A particle in a convex heptagon

The vertices are A(0, 0), B(2, 0), C(5, 2), D(5, 3), E(4, 4), F(3, 4) and G(1, 2). Bound the lowest eigenvalue λ of the continuum −∇² with hard walls.

Bounds are rounded outwards (lower ones down, upper ones up), and mean energies are rounded up. Gaps and errors come from the printed bounds.

Each side has a linear function d that vanishes on it, and a point's distance from it is d/|∇d|.

side | function | length | value at (3, 2) | length/distance
AB | d₁ = y | 2 | 2 | 1
BC | d₂ = 3y + 4 − 2x | √13 | 4 | 13/4
CD | d₃ = 5 − x | 1 | 2 | 1/2
DE | d₄ = 8 − x − y | √2 | 3 | 2/3
EF | d₅ = 4 − y | 1 | 2 | 1/2
FG | d₆ = x + 1 − y | 2√2 | 2 | 2
GA | d₇ = 2x − y | √5 | 4 | 5/4

The area is S = 11.5, the perimeter P = 14.084, and the last column adds up to Q = 9.1667. As 2d₂ + d₄ + 5d₆ = 21, the inradius is R ≤ 21/(2√13 + √2 + 5√2) ≤ 1.338. With j = 2.4048255… the first zero of J₀, the classical inequalities for convex regions give:

name | inequality | bound
Hersch | λ ≥ (π/2R)² | 1.378
Makai | λ ≥ (πP/4S)² | 0.9252
Faber–Krahn | λ ≥ πj²/S | 1.579
Pólya–Szegő | λ ≤ j²Q/2S | 2.305
Pólya | λ ≤ (πP/2S)² | 3.701

Next, |∇ψ|² = (1/21)(∂xψ − 2∂yψ)² + (1/6)(2∂xψ − ∂yψ)² + (1/14)(2∂xψ + 3∂yψ)². The longest chords in these directions are (5/4)×(1, −2) (between F and (17/4, 3/2)), (4/3)×(2, −1) (between C and (7/3, 10/3)) and (4/3)×(2, 3) (between F and (1/3, 0)). On a chord t×v, the squared derivative along v costs at least π²/t², so λ ≥ π²(16/525 + 3/32 + 9/224) ≥ 1.622.

Barta's bound is the infimum of −∇²φ/φ for a positive φ. With φ = d₁^0.2 d₂^0.8 d₃^0.4 d₄^0.4 d₅^0.3 d₆^0.8 d₇^0.2 that ratio is

0.16/d₁² + 2.08/d₂² + 0.24/d₃² + 0.48/d₄² + 0.21/d₅² + 0.32/d₆² + 0.8/d₇² − 0.96/(d₁d₂) + 0.16/(d₁d₄) + 0.12/(d₁d₅) + 0.32/(d₁d₆) + 0.08/(d₁d₇) − 1.28/(d₂d₃) + 0.64/(d₂d₄) + 1.44/(d₂d₅) + 6.4/(d₂d₆) + 2.24/(d₂d₇) − 0.32/(d₃d₄) + 0.64/(d₃d₆) + 0.32/(d₃d₇) − 0.24/(d₄d₅) + 0.16/(d₄d₇) − 0.48/(d₅d₆) − 0.12/(d₅d₇) − 0.96/(d₆d₇).

Exact Bernstein coefficients on 13 triangles show it to be at least 1.31. At (3.2, 2.4), where d = (2.4, 4.8, 1.8, 2.4, 1.6, 1.8, 4), it is 1.320. This bound is below Faber–Krahn's.

Crouzeix–Raviart elements prove λ₂ ≥ 3.45, so Temple's bound is mean − variance/(3.45 − mean). The trial states are d₁d₂d₃d₄d₅d₆d₇ times a polynomial. The mean energy and variance below belong to the polynomial that is best for Temple, and Rayleigh's upper bound has its own.

degree | terms | mean | variance | Temple | Rayleigh | gap/Rayleigh | time
0 | 1 | 2.489 | 4.25 | no bound | 2.489 | – | 7 ms
1 | 3 | 2.297 | 2.377 | 0.235 | 2.241 | 90% | 9 ms
2 | 6 | 2.2011 | 1.8185 | 0.745 | 2.134 | 65% | 10 ms
4 | 15 | 2.180 | 1.2943 | 1.160 | 2.086 | 44% | 20 ms
6 | 28 | 2.1733 | 0.958 | 1.422 | 2.071 | 31% | 30 ms
8 | 45 | 2.159 | 0.7616 | 1.569 | 2.0669 | 24% | 50 ms

Lehmann–Goerisch with 866 quintic finite-element functions gives 2.063939 ≤ λ ≤ 2.063945. Measured from the latter, Temple's error at degree 8 is about 170 times Rayleigh's. At G, with 161.6°, ψ grows as r^1.11, but these polynomials as r².